Two-sided bounds on the ionization energies of HSAl

HSAl lies in the yz plane, with z pointing from S to Al and H on the +y side. It has S–H = 1.36 Å, S–Al = 2.27 Å and ∠HSAl = 90°. Ĥ is the Coulomb Hamiltonian of 8 electrons (22 more are frozen) in 8 orbitals: 10a′² 11a′² 3a″² 12a′² of Hartree–Fock (RHF) in cc-pVDZ, and the 4 virtual combinations closest to the STO-3G space. Its rounded integrals define a finite-basis problem, not the continuum one. Energies are in eV, with totals counted from E(RHF) = −640.059 Eh. The Fock levels are 10a′ −14.52 (56% on S), 11a′ −12.76 (63% on S), 3a″ −10.08 (94% on S), 12a′ −8.34 (72% on Al), 13a′ 4.62 (98% on Al), 4a″ 4.87 (94% on Al), 14a′ 9.68 (68% on Al) and 15a′ 11.32 (49% on S). Percentages are uncertified weights of orbitals on atoms and, below, of vectors in excitations i → a of the RHF determinant (only the largest are listed).

ψ is the lowest of 924 ¹A′ states (in Cs). Bound the vertical ionization energies I₁ ≤ I₂ ≤ …, counted within each symmetry, to ²A′ and ²A″ states of HSAl⁺ in the same orbitals, with trial spaces of up to n + 1 holes and n particles (1h, 2h1p, …) and sharp floors under higher levels. Bounds are rounded outwards. Widths are taken from the printed bounds; other table entries, intermediate steps and diagnostics use unrounded values.

As exceptions, the intervals for I + ε and comparisons between bounds come from the printed numbers. In the tables, the Ritz value θ₁ is an upper bound, and so is rounded up.

A converged Temple bound fixes ψ's energy at −1.1611. Counted from there, Ritz values θ_j are upper bounds on I_j. Let W be the Gram matrix of their residuals, with W₁₁ = σ₁². Let β_m be level m + 1, rounded down after an untimed diagonalization and proved by a Cholesky factorization, so that I_(m+1) ≥ β_m. If θ_m < β_m, the eigenvalues of the m×m matrix θ_j δ_jk − W_jk/√((β_m − θ_j)(β_m − θ_k)) are lower bounds on I₁ to I_m (Lehmann; Temple for m = 1).

²A′ has 1204 states, beginning with 93% 12a′ hole, 81% 11a′ hole, 86% 12a′² → 13a′ and 64% 10a′ hole, and β₁ = 12.08, β₂ = 13.23 and β₃ = 14.04. The bare 12a′ hole has θ = 8.337 + 1.161, and 27% of its variance is from 2h1p terms; its largest part is 19% 10a′² 12a′ → 15a′². At 3h2p, θ₁ = 8.239, θ₂ = 12.174, W₁₁ = 1.618, W₂₂ = 3.518 and |W₁₂| = 0.5756. Temple gives I₁ ≥ 8.239 − 1.618/(12.08 − 8.239) ≈ 7.81. For m = 2 the diagonal is 8.239 − 1.618/4.991 = 7.91 and 12.174 − 3.518/1.056 = 8.84, and the coupling 0.5756/√(4.991×1.056) = 0.251, so I₁ ≥ 7.85 and I₂ ≥ 8.90.
space | size | ms | θ₁ | σ₁ | I₁ ≥ (m = 1) | I₁ ≥ (m = 2) | I₁ ≥ (m = 3) | I₂ without β₁
1h | 3 | 6 | 9.50 | 5.50 | −2.20 | – | – | ≤ 13.93
2h1p | 39 | 6 | 9.02 | 4.85 | 1.34 | −70.75 | – | [3.44, 12.98]
3h2p | 215 | 10 | 8.24 | 1.27 | 7.81 | 7.85 | −25.96 | [8.90, 12.18]
4h3p | 602 | 46 | 8.22 | 0.797 | 8.05 | 8.09 | 8.10 | [11.69, 12.10]
5h4p | 989 | 170 | 8.2063 | 0.126 | 8.2021 | 8.2030 | 8.2034 | [12.062, 12.083]
6h5p | 1165 | 270 | 8.2061 | 0.0287 | 8.2058 | 8.2058 | 8.2058 | [12.0813, 12.0819]
At 5h4p, m = 3 is 1.4 times as tight as Temple. At 3h2p, m = 3 is 80 times looser than Temple.

²A″ has 1148 states, beginning with 90% 3a″ hole, 58% 3a″ 12a′ → 13a′, 59% 12a′² → 4a″ and 92% 3a″ 12a′ → 13a′, and β₁ = 13.65 and β₃ = 16.90. The bare 3a″ hole has θ = 10.078 + 1.161, and 31% of its variance is from 2h1p terms; its largest part is 14% 10a′² 3a″ → 15a′². At 2h1p, Temple gives I₁ ≥ 10.440 − 4.815²/(13.65 − 10.440) ≈ 3.21.
space | size | ms | θ₁ | σ₁ | I₁ ≥ (m = 1) | I₁ ≥ (m = 3)
1h | 1 | 2 | 11.24 | 6.41 | −5.79 | –
2h1p | 29 | 5 | 10.44 | 4.81 | 3.21 | 0.48
3h2p | 197 | 7 | 9.52 | 1.93 | 8.61 | 8.94
4h3p | 574 | 27 | 9.45 | 0.982 | 9.21 | 9.31
5h4p | 951 | 100 | 9.4289 | 0.252 | 9.4138 | 9.4203
6h5p | 1119 | 170 | 9.4280 | 0.0434 | 9.4275 | 9.4277
At 5h4p, m = 3 is 1.8 times as tight as Temple.

The best bounds, including those from β, compare with Koopmans' theorem (ε is the Fock level, as rounded) as follows, for the distinct tabulated levels enclosed to within 2 eV:
state | largest part | I | width/I | Koopmans' −ε | I + ε
1 ²A′ | 93% 12a′ hole | [8.2058, 8.2061] | 0.0037% | 8.34 | [−0.1342, −0.1339]
1 ²A″ | 90% 3a″ hole | [9.4277, 9.4280] | 0.0032% | 10.08 | [−0.6523, −0.6520]
2 ²A′ | 81% 11a′ hole | [12.0813, 12.0819] | 0.0050% | 12.76 | [−0.6787, −0.6781]